The ground-state spin of Cr₄Fe₂ as an offset stack of two triangles

Sites 1, 6 are Fe³⁺ (s = 5/2); sites 2, 3, 4, 5 are Cr³⁺ (s = 3/2). H = Σ J Sᵢ·Sⱼ over 9 bonds (model values, cm⁻¹):
J = 20 on 1–2, 1–3, 4–6, 5–6
J = 10 on 2–4, 3–5
J = 8 on 2–3, 4–5
J = 4 on 3–4
Without diagonalizing, which total spin from 0 to 11 has the least energy E(S)? M is the total Sᶻ.

Bounds are rounded outwards (lower ones down, upper ones up). Differences and the percentage come from the printed bounds.

Lieb–Mattis fails on the loop 1–2–3–1, with its 3 antiferromagnetic bonds. A best collinear state turns 2, 3, 6 down and frustrates 2–3, 4–5, for an energy −390 + 2×36 = −318 and |M| = 0.

S(A) sums the spins on the sites A, and a ⊗ b → c gives the sizes of two spins and of their sum. In a coupled state Sᵢ acts as gᵢS(A) (projection theorem), with g = 1 at first. Joining A to B adds the energy K times the product S(A)·S(B), where K = Σ J gᵢgⱼ over the bonds between them:
  Align S(2,3) to 3: g = 1/2, inner bonds 8×2.25 = 18.
  Align S(4,5) to 3: g = 1/2, inner bonds 8×2.25 = 18.
  S₁ with S(2,3), 5/2 ⊗ 3 → 1/2: product (0.75 − 8.75 − 12)/2 = −10, K = 2×20×(1/2) = 20, energy −200; g scales by (8.75 − 10)/0.75 = −5/3 and 8/3.
  S(4,5) with S₆, 3 ⊗ 5/2 → 1/2: product (0.75 − 12 − 8.75)/2 = −10, K = 2×20×(1/2) = 20, energy −200; g scales by (12 − 10)/0.75 = 8/3 and −5/3.
  S(1,2,3) with S(4,5,6), 1/2 ⊗ 1/2 → 0: product (0 − 0.75 − 0.75)/2 = −0.75, K = 2×10×(4/3)×(4/3) + 4×(4/3)×(4/3) = 128/3, energy −32.
So min E ≤ 2×18 − 2×200 − 32 = −396, with S = 0. A matrix-product state certifies E(0) ≤ −407.74. Any sector with a lower bound above that is out.

Split H − 22.5M into solvable pieces, whose minima add up to a lower bound. M′ is a piece's own M:
  7 S₁·S(2,3) − 10.5M′ is least at 5/2 ⊗ 3 → 1/2: 7×(−10) − 10.5×(1/2) = −75.25; likewise S₆·S(4,5)
  5 S₂·S(1,4) is least at 3/2 ⊗ 4 → 5/2: 5×(−7.5) = −37.5; likewise S₅·S(3,6)
  3 S₃·S(1,5) is least at 3/2 ⊗ 4 → 5/2: 3×(−7.5) = −22.5; likewise S₄·S(2,6)
  2 S₃·S(1,4,5) is least at 3/2 ⊗ 11/2 → 4: 2×(−9.75) = −19.5; likewise S₄·S(2,3,6)
  4 S(1,2,3)² − 12M′ is least at spin 1/2: 4×0.75 − 12×(1/2) = −3; likewise S(4,5,6)²
Bonds in several pieces get their full J: 8 + 7 + 5 = 20 on 1–2; 8 + 7 + 3 + 2 = 20 on 1–3; 5 + 3 + 2 = 10 on 2–4; 2×2 = 4 on 3–4 (and bonds equivalent by symmetry). The pieces' fields total 12 + 10.5 = 22.5 on every site. Subtract the squares' s(s+1) terms, 130. The sum is −2×75.25 − 2×37.5 − 2×22.5 − 2×19.5 − 2×3 − 130 = −445.5, so at M = S, E(S) ≥ −445.5 + 22.5S. That reaches −407.74 at S ≈ 1.68, and excludes S ≥ 2.

A moment bound minimizes ⟨H⟩ requiring only ⟨O†O⟩ ≥ 0 for spin polynomials O of a given degree (at degree 3, scalars and vectors on connected sites), and that S² acts as S(S+1) in the moments used. Optimality adds two facts about a sector's lowest state: ⟨[H, Sᵢ·Sⱼ×Sₖ]⟩ = 0, and ⟨[O, [H, O]]⟩ ≥ 0 for O = Σ c Sᵢ·Sⱼ. Certified bounds on E(S) (costs are for S = 0), with a dash where one wasn't run:
S | multiplets | degree 1 (9 moments, <0.1 s) ≥ | degree 2 (75, <0.1 s) ≥ | + optimality (75, <0.1 s) ≥ | + degree 3 (309, 1 s) ≥ | trial ≤
0 | 43 | −488.26 | −408.67 | −408.54 | −407.78 | −407.74
1 | 119 | −476.63 | −396.86 | −396.66 | −395.21 | −395.07
2 | 171 | −453.35 | −372.85 | – | – | –
At S = 0 the degree 3 minimization didn't converge, so that bound holds but may be needlessly low.
The spins not listed are already excluded.

Degree 1 removes none; degree 2 removes S = 1. E(0) is enclosed to 0.04 cm⁻¹ (0.0098% of 407.74). So the ground state has S = 0, as the collinear state suggests. The lowest level of another spin lies between −395.21 + 407.74 = 12.53 and −395.07 + 407.78 = 12.71 cm⁻¹ higher.

Uncertified, symmetrized ⟨Sᵢ·Sⱼ⟩ at S = 0 in the last relaxation (trial state in brackets), for one bond of each symmetry class: −4.94 (−4.94) on 1–2, −4.83 (−4.83) on 1–3, 2.21 (2.21) on 2–3, −2.21 (−2.21) on 2–4, −2.01 (−2.01) on 3–4.